A moment hierarchy for spins 3/2 on a Möbius ladder with 6 rungs

All 12 sites have spin s = 3/2. H = Σ J Sᵢ·Sⱼ over 18 bonds:
J = 1 on the path 1–2–…–12, 1–7, 1–12, 2–8, 3–9, 4–10, 5–11, 6–12
It has 1.7×10⁷ states and 24 site symmetries. Enclose its ground-state energy E₀.

Bounds are rounded outwards (lower ones down, upper ones up), and μ is rounded up. Gaps and percentages come from the printed bounds.

Luttinger–Tisza. The matrix J has det(x − J) = x²(x + 1)³(x − 2)²(x − 3)(x² + 2x − 2)². Its lowest eigenvalue is about −2.7321 (2-fold), so J + μ ⪰ 0 for μ = 2.733. Then H + ½Σ μSᵢ² is a sum of squares, and E₀ ≥ −½Σ μ s(s+1) = −½(12×2.733×3.75) ≥ −61.493. With s² instead, unentangled states have ⟨H⟩ ≥ −36.896.

Or split H into solvable pieces and their symmetry images, and add up the minima. S(A) sums the spins on the sites A:
  0.5 S₁·S(2,7,12) ≥ −0.5×(3/2)×(9/2 + 1) = −4.125 [12 images]
Pairs in several pieces get their full J: 2×0.5 = 1 on 1–2, 1–7 (and pairs equivalent by symmetry). So E₀ ≥ −12×4.125 = −49.5. Luttinger–Tisza's optimum would make 0.5 S₁·S(2,7,12) ≈ −5.12, below its minimum.

From above, couple spins of sizes a and b to c (a ⊗ b → c), step by step. In a coupled state Sᵢ acts as gᵢS(A) (projection theorem), with g = 1 at first. Joining A to B adds the energy K times the product S(A)·S(B), where K = Σ J gᵢgⱼ over the bonds between them:
  Align S(2,7) to 3: g = 1/2.
  Align S(3,8) to 3: g = 1/2.
  Align S(4,9) to 3: g = 1/2.
  Align S(5,10) to 3: g = 1/2.
  Align S(6,11) to 3: g = 1/2.
  S(6,11) with S₁₂, 3 ⊗ 3/2 → 3/2: product (3.75 − 12 − 3.75)/2 = −6, K = 2×1×(1/2) = 1, energy −6; g scales by (12 − 6)/3.75 = 8/5 and −3/5.
  S₁ with S(2,7), 3/2 ⊗ 3 → 3/2: product (3.75 − 3.75 − 12)/2 = −6, K = 2×1×(1/2) = 1, energy −6; g scales by (3.75 − 6)/3.75 = −3/5 and 8/5.
  S(1,2,7) with S(3,8), 3/2 ⊗ 3 → 3/2: product (3.75 − 3.75 − 12)/2 = −6, K = 3×1×(1/2)×(4/5) = 1.2, energy −7.2; g scales by (3.75 − 6)/3.75 = −3/5 and 8/5.
  S(1,2,3,7,8) with S(4,9), 3/2 ⊗ 3 → 3/2: product (3.75 − 3.75 − 12)/2 = −6, K = 3×1×(1/2)×(4/5) = 1.2, energy −7.2; g scales by (3.75 − 6)/3.75 = −3/5 and 8/5.
  S(1,2,3,4,7,8,9) with S(6,11,12), 3/2 ⊗ 3/2 → 3: product (12 − 3.75 − 3.75)/2 = 2.25, K = 1×(−3/5)×(−27/125) + 1×(36/125)×(4/5) = 0.36, energy 0.81; g scales by 1/2 and 1/2.
  S(1,2,3,4,6,7,8,9,11,12) with S(5,10), 3 ⊗ 3 → 0: product (0 − 12 − 12)/2 = −12, K = 6×1×(2/5)×(1/2) = 1.2, energy −14.4.
So E₀ ≤ −2×6 − 2×7.2 + 0.81 − 14.4 = −39.99, with S = 0.

Matrix-product states of spin 0 keeping 10, 30, 100 and 300 multiplets (3 s) certify E₀ ≤ −44.401, −44.816, −44.825 and −44.825. From below, minimize ⟨H⟩ over moments that obey ⟨O†O⟩ ≥ 0 for O in a growing span of operators, and two commutator conditions that any ground state meets. Quadratics are Sᵢ·Sⱼ, Sᵢ×Sⱼ and the symmetric traceless tensors SᵢᵃSⱼᵇ (also with i = j). Gaps are relative to the best trial energy, −44.825:
  the identity and the 12 spins, which is Luttinger–Tisza with the best μ (6 moments, <0.1 s): E₀ ≥ −61.472, gap 37%
  + quadratics on the 18 bonds (48 moments, <0.1 s): E₀ ≥ −45.977, gap 2.6%
  + quadratics on 42 pairs within distance 2 (112 moments, 0.1 s): E₀ ≥ −45.745, gap 2.1%
  + quadratics on all 66 pairs (126 moments, 0.2 s): E₀ ≥ −45.531, gap 1.6%
  + ⟨[H, Sᵢ·Sⱼ×Sₖ]⟩ = 0 (126 moments, <0.1 s): E₀ ≥ −45.514, gap 1.5%
  + ⟨[O†, [H, O]]⟩ ≥ 0 (126 moments, 0.4 s): E₀ ≥ −45.294, gap 1.0%
  + Sᵢ(Sⱼ·Sₖ) and Sᵢ·Sⱼ×Sₖ on connected sites (546 moments, 1 s): E₀ ≥ −44.907, gap 0.18%
So −3.7423 ≤ E₀/12 ≤ −3.7354. Entanglement gains at least −36.896 + 44.825 = 7.929, and the enclosure's width, 0.082, is 1.0% of that.

The quadratics gain 15.941 in reaching −45.531. That bound falls to −46.739 (8% of the gain lost) without Sᵢ·Sⱼ, falls to −54.949 (59% of the gain lost) without Sᵢ×Sⱼ and falls to −45.570 (under 1% of the gain lost) without the tensors.

Uncertified mean ⟨Sᵢ·Sⱼ⟩ in the last relaxation (trial state in brackets):
  distance 1: −2.35 (−2.34) on 12 pairs like 1–2, −2.78 (−2.79) on 6 pairs like 1–7
  distance 2: 1.04 (1.04) on 12 pairs like 1–3, 1.88 (1.88) on 12 pairs like 1–6
  distance 3: −0.02 (−0.02) on 12 pairs like 1–4, −1.04 (−1.04) on 12 pairs like 1–5
The pieces' gap of 10% arises as the trial state's unrounded correlations give 0.5 S₁·S(2,7,12) ≈ −3.74 against −4.125.

With ⟨H⟩ at most the trial energy, quadratics and commutators certify that in any ground state ⟨Sᵢ·Sⱼ⟩, averaged over the 12 pairs like 1–2, is in [−2.45, −2.28], below the unentangled limit −2.25. Likewise S(S+1) ≤ 2.1, so the total spin is at most 1.